Temple and Schur bounds for Mn₅ as a four-armed star

Site 1 is Mn³⁺ (s = 2); sites 2, 3, 4, 5 are Mn⁴⁺ (s = 3/2). H = Σ J Sᵢ·Sⱼ over 4 bonds (model values, cm⁻¹):
J = 30 on 1–2, 1–3, 1–4
J = 20 on 1–5
Bound E(S), the lowest energy of total spin S, and find the ground state's spin.

Bounds are rounded outwards (lower ones down, upper ones up), and the squared elements w and the terms of Schur's sum are rounded up. Errors and differences come from the printed numbers.

With S(…) summing spins, H is H₀ = 30 S₁·S(2,3,4,5) plus V = −10 S₁·S₅. If S(2,5), S(2,4,5) and S(2,3,4,5) have spins a, b and c, H₀ has Kambe's levels ε = −15 c(c+1) + 15 S(S+1) − 90. Also −10 S₁·S₅ ≥ −10×2×(3/2) = −30.

By Weyl, a sector's nth level is at least its nth ε − 30; ρ is this bound for n = 2. Its first Kambe state has ⟨H⟩ = η ≥ E, where each bond of V adds J × projection factors × the dot product of the groups it joins. V's squared elements w to other states follow from 6j symbols, and only nonzero ones are listed. Temple gives E ≥ η − Σw/(ρ − η) if η < ρ. The Schur complement gives E ≥ L if L < ρ and Σ w/(ε − 30 − L) ≤ η − L.

S = 4, 31 multiplets: (a, b, c) = (3, 9/2, 6) at ε = −420, (2, 7/2, 5) at −240, (3, 7/2, 5) at −240, (3, 9/2, 5) at −240, …
  η = −420 − 10×(1/4)×(−14) = −385, and ρ = −270.
  To (2, 7/2, 5) at −240: w = 10²×13/11 < 118.2
  To (3, 7/2, 5) at −240: w = 10²×13/33 < 39.4
  To (3, 9/2, 5) at −240: w = 10²×13/66 < 19.7
  Temple: E ≥ −385 − 177.3/115 ≥ −386.55.
  Schur: L = −386.53 works, as 118.2/116.53 + 39.4/116.53 + 19.7/116.53 ≤ 1.015 + 0.339 + 0.17 = 1.524 ≤ 1.53.

S = 3, 39 multiplets: (a, b, c) = (2, 7/2, 5) at ε = −360, (3, 7/2, 5) at −360, (3, 9/2, 5) at −360, (1, 5/2, 4) at −210, …
  η = −360 − 10×(1/5)×(−12) = −336. The lowest ε is degenerate, so Weyl's E ≥ −390 stands.

Diagonalization certifies −386.13295 ≤ E(4) ≤ −386.13294. Errors from that upper end, relative to η − E ≈ −385 + 386.13294 = 1.13294, with Schur and Ritz keeping the lowest Kambe states exactly:
  Weyl: ≥ −450 (5637%)
  Temple: ≥ −386.55 (37%)
  1 state: ≥ −386.53 (35%), ≤ −385 (100%)
  4 states: ≥ −386.1342 (0.11%), ≤ −386.121 (1.1%)
  10 states: ≥ −386.13295 (<0.01%), ≤ −386.13288 (<0.01%)

For other spins Weyl gives E(2) ≥ −330 from (1, 5/2, 4), E(5) ≥ −300 from (3, 9/2, 6), E(1) ≥ −270 from (0, 3/2, 3), and no less for the rest. That leaves S = 3 and 4 open. With every sector diagonalized, E(4) ≤ −386.13294 and any other spin has E ≥ −343.963, so 4 is lowest, by at least 42.16994 cm⁻¹.